An exciton screened by a two-dimensional electron gas in a magnetic field

Static Thomas–Fermi screening with length r₀ = 5 gives v = 1/r − ∫₀^∞ e^(−t) dt/√(r² + 25t²). In excitonic units the relative motion in the continuum plane has H = −½∇² + V, with V = −v + 0.125r² for equal masses and zero pseudomomentum in a field B = 1. Enclose E, the lowest level with angular momentum m = 0.

Bounds are rounded outwards (lower ones down, upper ones up), and coefficients so as to raise the parabola. Gaps and percentages come from the printed numbers.

Near 0, v ≈ 1/r − 0.2 ln(5.615/r), and far out v ≈ 25/r³ − 5625/r⁵. Since V ≥ −1/r, the Coulomb level with no nodes, n = 1/2, gives E ≥ −1²/(2·0.5²) = −2. V is concave in r², so it lies below the parabola −1.105 + 0.6137r² that touches at r = 0.95. Its frequency is ω = √1.2274, so E ≤ −1.105 + ω ≤ 0.003.

The positive function ψ = (r + 0.18)^(−0.018) exp(−1.9r) has
  Hψ/ψ = V − 1.805 + 1/r − 0.0842/(r + 0.18) − 0.009162/(r + 0.18)².
Interval arithmetic shows that this exceeds −1.43 everywhere, so by Barta's theorem E does too.
Some values, each from the unrounded v:
r | r·v | V | parabola | Hψ/ψ
0.02 | 0.977 | −48.9 | −1.10 | −1.33
0.05 | 0.953 | −19.1 | −1.10 | −1.40
0.1 | 0.919 | −9.19 | −1.10 | −1.41
0.3 | 0.821 | −2.72 | −1.05 | −1.41
0.4 | 0.783 | −1.94 | −1.01 | −1.41
0.5 | 0.749 | −1.47 | −0.952 | −1.42
0.8 | 0.666 | −0.752 | −0.712 | −1.40
1 | 0.621 | −0.496 | −0.491 | −1.38
3 | 0.363 | 1.00 | 4.42 | −0.495

Temple's E ≥ ⟨H⟩ − variance/(ρ − ⟨H⟩) needs a floor ρ under all but one level of m = 0. Counting nodes in a staircase below V gives ρ = 0.76. The trial φ = exp(−2r) has Hφ = (−2)exp(−2r) + (V + 1/r)φ, so ⟨H⟩ ≈ 2.00000 − 3.44443 + 0.04688 = −1.39755, the first term being kinetic, with variance 0.0136. Subtracting 0.0136/2.16 gives E ≥ −1.404.

Lehmann's and Ritz's bounds from (1 + (α − 2)r)exp(−αr), with a geometric sequence of α chosen afresh in each row. The moments (uncertified) are Ritz's, and the variance is that of the mixture with the highest Temple bound. Gaps are relative to the last ⟨v⟩.
functions | first α | ratio | ⟨r⟩ | ⟨v⟩ | variance | lower | upper | gap/⟨v⟩ | seconds, given the α
1 | 2 | – | 0.500 | 3.44 | 0.014 | −1.4039 | −1.3975 | 0.0019 | 0.05
2 | 2.3 | 1.5 | 0.509 | 3.36 | 7.6e-4 | −1.39928 | −1.39893 | 1.0e-4 | 0.03
3 | 2.3 | 1.5 | 0.509 | 3.36 | 5.9e-4 | −1.39921 | −1.39894 | 8.0e-5 | 0.03
5 | 0.9 | 2 | 0.508 | 3.36 | 8.4e-5 | −1.399019 | −1.398987 | 9.5e-6 | 0.2
8 | 1 | 1.5 | 0.508 | 3.36 | 3.1e-5 | −1.3990036 | −1.3989942 | 2.8e-6 | 0.07
12 | 1 | 1.5 | 0.508 | 3.36 | 1.4e-5 | −1.3989956 | −1.3989942 | 4.2e-7 | 0.1

So −1.3989956 ≤ E ≤ −1.3989942. Half of the variance comes from r < 0.10 with one function, and from r < 2.1 with 12. Relative to ⟨v⟩, the earlier lower bounds fall short of the best upper one by 18% (Coulomb) and 0.92% (Barta).

Varying B:
B | parabola | lower | upper
0.35 | −0.114 | −1.4430 | −1.4428
0.7 | −0.058 | −1.4241 | −1.4239
1 | 0.003 | −1.3990 | −1.3989
1.4 | 0.101 | −1.3548 | −1.3547
2.8 | 0.512 | −1.1271 | −1.1270